Deep tunnelling of CD₃ in methyl carbamate

The CD₃ group of methyl carbamate (SMILES COC(N)=O), with the dihedral O–C–O–C near 0°, turns about its C–O bond. In cm⁻¹, on 2π-periodic functions,

H = −2.94 d²/dφ² + V, V = 355(1 − cos 3φ)/2 + 20(1 − cos 6φ)/2.

V was fitted to MP2/def2-TZVP energies along a relaxed scan, and F = 2.94 comes from the reduced moment of inertia; the rounded numbers define H.

The ground state, of energy E₀, has period 2π/3. The lowest level whose state gains a phase exp(2πi/3) over that angle lies higher by δ. Bound δ without subtracting two energies. All claims are about this model, not about experiment.

Bounds on E₀, δ and the integrals M and R are rounded outwards (lower ones down, upper ones up), but the tabulated q± and ψ± to the nearest. Ratios, percentages and bounds on δ come from the printed numbers.

Put θ = 3φ, let ψ be the ground state, and write M = ∫ψ² dθ and R = ∫ψ⁻² dθ over one period. Write the other state as fψ, with f(θ + 2π) = exp(2πi/3)f(θ). Then δ = min 26.46∫ψ²|f′|²/∫ψ²|f|². Over any period f changes by √3|f|, so by Cauchy–Schwarz 3|f|² ≤ R∫ψ²|f′|², and δ ≥ 79.38/(MR). Since 4·20 < 355, V rises all the way from θ = 0 to π, and ψ falls. Now try f = 1 + (exp(2πi/3) − 1)t, with t(θ) = R⁻¹∫₀^θ ψ⁻². It has |f|² = 1 − 3t(1 − t), and ψ²t ≤ θ/R up to π, so ∫ψ²|f|² ≥ M − 3π²/R and δ ≤ 79.38/(MR − 3π²).

A rough E₀ is enough. With c = cos θ, exp(1.88c) has local energy 103.9798 − 127.7552c + 73.52022c² ≥ 48.4, which is Barta's lower bound. The state cos^6(θ/2) has ⟨c⟩ = 6/7 and energy 26.46·6²/44 + 355/14 + 20·13/(7·8) ≈ 21.65 + 25.36 + 4.64. So 48.4 ≤ E₀ ≤ 51.7.

Start at the barrier top with ψ = 1, ψ′ = 0, and follow ψ″ = qψ, q = (V − E₀)/26.46, into the well. By Sturm's comparison a larger q makes ψ larger. On 4 steps of 45°, use q₊ = (max V − 48.4)/26.46 or q₋ = (min V − 51.7)/26.46, with values of ψ± at each step's end:

θ | V | q₋ | q₊ | ψ₋ | ψ₊
180° to 135° | 355.0 to 313.0 | 9.876 | 11.59 | 5.94 | 7.28
135° to 90° | 313.0 to 197.5 | 5.510 | 10.00 | 43.4 | 90.1
90° to 45° | 197.5 to 62.0 | 0.3888 | 5.635 | 133 | 676
45° to 0° | 62.0 to 0.0 | −1.954 | 0.5136 | held | 2120

The first entries are cosh(3.143π/4) and cosh(3.404π/4). ψ₋ is held constant from the step on which it would turn down, since the true ψ keeps rising. Integrating exactly, M ≤ 2∫ψ₊² ≤ 3380000 and R ≤ 2∫ψ₋⁻² ≤ 0.638, which already proves δ ≥ 3.68×10⁻⁵ cm⁻¹. The table refines the steps, and its starred rows use 51.043 ≤ E₀ ≤ 51.044, from 11 plane waves and a Schur complement.

steps | M | R | δ | upper/lower | time
4 | [41100, 3380000] | [0.587, 0.638] | [3.68×10⁻⁵, 0.00330] | 90 | 1 ms
20 | [323000, 848000] | [0.5893, 0.5963] | [0.000156, 0.000418] | 2.7 | 2 ms
100 | [454000, 616000] | [0.5902, 0.5942] | [0.000216, 0.000297] | 1.38 | 7 ms
500 | [485000, 577000] | [0.5904, 0.5939] | [0.000231, 0.000278] | 1.20 | 40 ms
2500 | [492000, 569000] | [0.5905, 0.5939] | [0.000234, 0.000274] | 1.17 | 200 ms
2500* | [505900, 509300] | [0.593148, 0.593177] | [0.0002627, 0.0002646] | 1.0072 | 200 ms
20000* | [507370, 507820] | [0.5931604, 0.5931647] | [0.00026352, 0.00026379] | 1.0010 | 1.4 s

At 2500 steps the rough E₀ accounts for 95% of ln(upper/lower). In the end E₀ is known to 0.001 cm⁻¹ and δ to 2.7×10⁻⁷, or 0.10% of itself; subtraction would need both levels to 9 digits (uncertified, it gives 0.00026365). Half a tunnelling period of the CD₃ group in methyl carbamate is about 6.3×10⁻⁸ s. Mathieu's deep-well formula 158.76·√(2/π)·s^(3/4)·exp(−4√s), with s = 355/26.46 ≈ 13.4165 and the term 20(1 − cos 6φ)/2 ignored, gives 0.000385, or 1.46 times the lower bound.

Gaps and ratios use the printed bounds unless stated. Intermediate decimals and uncertified values are each rounded from full precision. The final bounds are the row with 20000 steps, and the worked staircase is the first row.